A renormalized lower bound for the XZ chain in a field

Each site n ∈ ℤ has a spin ½, with Pauli matrices Xₙ, Yₙ, Zₙ, and

H = Σₙ [−XₙXₙ₊₁ + 1.5 ZₙZₙ₊₁ − 0.5 Zₙ].

Bound the ground-state energy per site, e, by consistent marginals that a matrix-product tensor compresses.

Bounds are rounded outwards (lower ones down, upper ones up). Gaps come from the printed numbers.

Take the matrix-product state with A(↑) = [[15, −10], [10, −6]] and A(↓) = [[−14, −10], [10, 7]]. On the entries 11, 12, 22 of a symmetric M, its transfer map M → ΣAMAᵀ is [[421, −20, 200], [10, −388, −10], [200, 20, 85]], with leading eigenvalue 514.15. Contracting with the left and right fixed points [[0.682, −0.004], [−0.004, 0.318]] and [[0.682, 0.004], [0.004, 0.318]] (shown rounded) gives ⟨XₙXₙ₊₁⟩ = 0.4123, ⟨ZₙZₙ₊₁⟩ = −0.7620 and ⟨Zₙ⟩ = 0.0286, so e ≤ −1.5696. Bond dimension χ = 32 gives e ≤ −1.67227. The best product state found has −1.50000, which puts the correlation energy at about 0.17227. Gaps to −1.67227, in brackets below, are fractions of that.

Minimizing the energy over density matrices of a window whose left and right marginals agree gives e ≥ −2.50001 on 2 sites (480%), −1.810 on 3 (80%), −1.804 on 4 (76%), −1.716 on 5 (25%), −1.716 on 6 (25%), −1.691 on 7 (11%) and −1.691 on 8 (11%), the last in 12 s.

Beyond six sites, keep only ω = (1⊗W⊗1)ρ(1⊗W⊗1)ᵀ, of side 4χ², where W sends the inner spins to the product of their matrices: ↑↑ → [[125, −90], [90, −64]], ↑↓ → [[−310, −220], [−200, −142]], ↓↑ → [[−310, 200], [220, −142]], ↓↓ → [[96, 70], [−70, −51]], and so on. If R and L multiply in one more spin's matrix on the right and on the left, the next length's ω′ ⪰ 0 has tr_right ω′ = (1⊗R)ω(1⊗R)ᵀ and tr_left ω′ = (L⊗1)ω(L⊗1)ᵀ. The state is also averaged over the rotation by π about z, which the six-site ρ must respect. The true state meets all these conditions whatever the tensor, so each entry below is a lower bound on e. A column ends when it stalls, closes the gap or reaches a preset length. No bound was obtained with χ = 4.

sites | side of ρ | the tensor above | a χ = 3 tensor with energy −1.618
8 | 256 | −1.691 (11%), 0.1 s | −1.691 (11%), 0.2 s
12 | 4096 | −1.6805 (4.8%), 0.1 s | −1.6768 (2.6%), 0.9 s
16 | 65536 | −1.6786 (3.7%), 0.2 s | −1.6741 (1.1%), 1 s
24 | 2²⁴ | −1.6779 (3.3%), 0.4 s | −1.67316 (0.52%), 3 s
32 | 2³² | −1.6778 (3.2%), 0.6 s | −1.67304 (0.45%), 7 s

Compression leaves a gap of 0.00077 at best in this table, 24 times smaller than the 0.01873 of eight full sites. A random χ = 2 tensor gives −1.684 (6.8%) on 12 sites. Altogether −1.67304 ≤ e ≤ −1.67227. The lower bound comes from the table's entry for 32 sites and χ = 3, and the upper from the state with χ = 32, by separate certificates that are not printed.

uncertified mean | optimum on 32 sites, χ = 3 | a trial state of large χ
XₙXₙ₊₁ | 0.3636 | 0.3576
ZₙZₙ₊₁ | −0.8721 | −0.8760
Zₙ | 0.0027 | 0.0015